Ten spins with all-to-all anisotropic exchange: bounds from sums of squares

Ten spins ½ in a fully symmetric state have ferromagnetic couplings along x and ferromagnetic ones along y, in a field (2, 0, 50). On the 11 states of S = 5, with [S_x, S_y] = iS_z,
H = −2 S_x² − 3 S_y² − 2 S_x − 50 S_z.
Bound the lowest eigenvalue E.

Bounds are rounded outwards (lower ones down, upper ones up). Gaps and percentages come from the printed numbers, unless stated otherwise.

A coherent state along the unit vector n has ⟨S_x²⟩ = 22.5 n_x² + 2.5, so ⟨H⟩ = −45 n_x² − 67.5 n_y² − 10 n_x − 250 n_z − 12.5. At n = (0.06, 0, √0.9964), E ≤ −262.811. At the unrounded minimum the curvatures of ⟨H⟩/S are 23.10 and 32.17, so harmonic fluctuations would lower its −262.8120 by (√32.17 − √23.10)²/4, to −262.9993 (uncertified). With m the projection on the unrounded best n, the states m = 4 and 3 lie 27.6 and 60.2 above m = 5, and |⟨5|H|3⟩| ≈ 3.38. Mixing m ≥ 3 gives E ≤ −263.0011 and m ≥ 1 gives E ≤ −263.0021.

Berezin–Lieb. H is an integral over coherent-state projectors, which resolve the identity, of a function found by S_x → 6 n_x and S_x² → 6·6.5 n_x² − 3. So E is at least that function's minimum on the sphere. The function is −78 n_x² − 117 n_y² − 12 n_x − 300 n_z + 15. Adding 150.54 (n² − 1) and completing squares, E ≥ 15 − 150.54 − 6²/72.54 − 150²/150.54 ≥ −285.499.

Real squares. Adding 4.58 times the Casimir S_x² + S_y² + S_z² = 30 gives H + 137.4 = 2.58 S_x² + 1.58 S_y² + 4.58 S_z² − 2 S_x − 50 S_z. Completing each square, E ≥ −137.4 − 1²/2.58 − 25²/4.58 ≥ −274.251. Equality would need the sharp values S_x ≈ 0.388, S_y = 0 and S_z ≈ 5.46, against ΔS_x ΔS_y ≥ |⟨S_z⟩|/2 ≈ 2.73.

Complex squares are positive too, and bring in the commutators:
A = 2.796 S_x + 2.233 iS_y − 0.8785, A†A = 7.817616 S_x² + 4.986289 S_y² − 4.912572 S_x − 6.243468 S_z + 0.77176225,
B = 4.796 S_z − 0.243 iS_y − 23.8835, B†B = 0.059049 S_y² + 23.001616 S_z² − 1.165428 S_x − 229.090532 S_z + 570.42157225.
With 4.796 times the Casimir,
H + 143.88 = 2.796 S_x² + 1.796 S_y² + 4.796 S_z² − 2 S_x − 50 S_z = A†A/2.796 + B†B/4.796 + r S_y² − 0.8785²/2.796 − 23.8835²/4.796,
where r = 1.796 − 2.233²/2.796 − 0.243²/4.796 ≈ 0.00032 > 0. So E ≥ −143.88 − 0.8785²/2.796 − 23.8835²/4.796 ≥ −263.093.

Diagonalization gives E ≤ −263.002111, which is about 0.190 below the best coherent state's −262.8120. Gaps are shares of that 0.190. The ground state's unrounded moments give ⟨A†A/2.796⟩ ≈ 0.029, ⟨B†B/4.796⟩ ≈ 0.061 and ⟨r S_y²⟩ ≈ 0.00094. The harmonic estimate is too high by 1.5%. The best sums of squares of polynomials of degree d in the spin give these bounds, beside the (uncertified) moments of their dual solutions. Each row has its own certificate, which isn't printed, so d = 1 can beat the rounded squares above.
d | operators | E ≥ | gap | ⟨S_x²⟩ | ⟨S_y²⟩ | ⟨S_z²⟩ | ⟨S_x⟩ | ⟨S_z⟩ | time
1 | 4 | −263.091953 | 47% | 2.09 | 3.12 | 24.80 | 0.31 | 4.98 | 20 ms
2 | 9 | −263.002112 | 0.00053% | 2.24 | 2.90 | 24.86 | 0.31 | 4.98 | 60 ms
exact | – | −263.002112 | – | 2.24 | 2.90 | 24.86 | 0.31 | 4.98 | –

For other spins, with the linear terms multiplied by S/5, the energy, that scale and each method's gap are below. The row S = 5 uses the figures above, and the others unrounded ones.
S | E ≤ | scale | Berezin–Lieb | real squares | d = 1 | d = 2
5/2 | −68.895 | 0.0722 | 13914% | 7156% | 111% | ≤0.01%
5 | −263.002 | 0.190 | 11840% | 5920% | 47% | 0.00053%
10 | −1026.727 | 0.439 | 10796% | 5358% | 22% | ≤0.01%
20 | −4056.182 | 0.946 | 10274% | 5089% | 11% | ≤0.01%